The second electron miniband of a GaAs/AlGaAs superlattice with four layers in 10.5 nm

At zero in-plane momentum, an electron's envelope u(z) has H = −(d/dz) p (d/dz) + V, with p = (38.1/m) meV nm² for a relative mass m. These model layers repeat without end:

layer | material | d (nm) | V (meV) | m
1 | Al0.4Ga0.6As | 1.5 | 330 | 0.1
2 | GaAs | 4 | 0 | 0.067
3 | Al0.4Ga0.6As | 2 | 330 | 0.1
4 | Al0.1Ga0.9As | 3 | 85 | 0.075

Enclose miniband 2 for all Bloch vectors, in meV.

All bounds are rounded outwards (lower ones down, upper ones up). Widths, gaps and percentages come from the printed bounds.

A free (Neumann) cut lets u jump, so it can only lower the levels. A hard (Dirichlet) one forces u = 0, and can only raise them. Neither leaves any dependence on the Bloch vector. Cutting all four interfaces leaves boxes with levels V + p(jπ/d)², from j = 0 if free and j = 1 if hard. Here p ≈ 381.0, 568.7, 381.0, 508.0 and pπ²/d² ≈ 1671, 350.8, 940.1, 557.1. Rounded outwards, the free levels start 0, 85, 330 and the hard ones 351, 643, 1271.

Cutting through the middles of layers 1 and 3 leaves two wells.

between layers | lowest free levels ≥ | lowest hard levels ≤
1 and 3 | 76.5, 341.0 | 151.4, 627.2
3 and 1 | 162.1, 460.6 | 289.1, 928.7

Sorted, these put miniband 2 in [162.1, 289.1] and miniband 3 above 341.0, which proves a gap between them.

Each level is certified by a count. A layer's solution with end values u and w gives ⟨H − E⟩ = a(u² + w²) − 2buw, where q = √(|E − V|/p), a = pq cot qd and b = pq/sin qd (hyperbolic if E < V). Adding these forms gives an exact Schur complement, a cyclic matrix in which neighbouring interfaces couple by −b (the last by +b if u is antiperiodic). So the levels below E number Σ ⌊qd/π⌋, over layers with E > V, plus that matrix's negative pivots (Wittrick–Williams).

By Floquet theory the bottom of miniband 2 is the second antiperiodic level. At E = 200.5, with p and q unrounded in the later columns:

layer | E − V | q | qd | a | b
1 | −129.5 | 0.5830 | 0.875 | 315.6721 | 224.2976
2 | 200.5 | 0.5938 | 2.375 | −350.7161 | 486.8444
3 | −129.5 | 0.5830 | 1.166 | 269.9003 | 153.3189
4 | 115.5 | 0.4768 | 1.430 | 34.2144 | 244.6316

From the interface before layer 1, the diagonal is 349.8865, −35.0440, −80.8158, 304.1147 and the corner entry 244.6316. These rounded entries have pivots 350, −179, 1245, 0.068, of the same signs as the exact ones, so the count is 0 + 1 = 1 and the bottom is above 200.5.

The top of miniband 2 is the second periodic level. At E = 239.8:

layer | E − V | q | qd | a | b
1 | −90.2 | 0.4866 | 0.730 | 297.58 | 232.78
2 | 239.8 | 0.6494 | 2.598 | −610.40 | 713.41
3 | −90.2 | 0.4866 | 0.973 | 247.15 | 163.45
4 | 154.8 | 0.5520 | 1.656 | −23.97 | 281.45

From the interface before layer 1, the diagonal is 273.61, −312.82, −363.25, 223.18 and the corner entry −281.45. These rounded entries have pivots 274, −511, 633, −0.26, of the same signs as the exact ones, so the count is 0 + 2 = 2 and the top is below 239.8.

Bisecting on the same count gives the levels for each choice of cut:

cut at | bottom ≥ | top ≤ | excess over the last row's width | time
every interface | 85 | 643 | 1321% | –
every barrier | 162.1 | 289.1 | 223% | 0.2 s
middle of layer 1 only | 181.3 | 253.5 | 84% | 52 ms on average
middle of layer 2 only | 107 | 383 | 603% | –
middle of layer 3 only | 190.5 | 247.9 | 46% | –
middle of layer 4 only | 200 | 384 | 369% | –
no cut | 200.51 | 239.77 | – | 24 ms

The free cut in layer 1 loses about 19 at the bottom. Adding γu² just after it and subtracting γu² just before it changes nothing in the uncut crystal, but makes the bound 195.47 at γ = −110, 200.50 at γ = −220 and 178.08 at γ = −450 meV nm. These γ are chosen from the uncut crystal's edge state, as about half, once and twice its p(du/dz)/u ≈ −224 there.

With no cut, the bottom is also at most 200.52 and the top at least 239.76, so the width lies in [39.24, 39.26]. Miniband 1 ends in [107.24, 107.25], so the gap below lies in [93.26, 93.28]. Miniband 3 starts in [383.54, 383.55], so the gap above lies in [143.77, 143.79].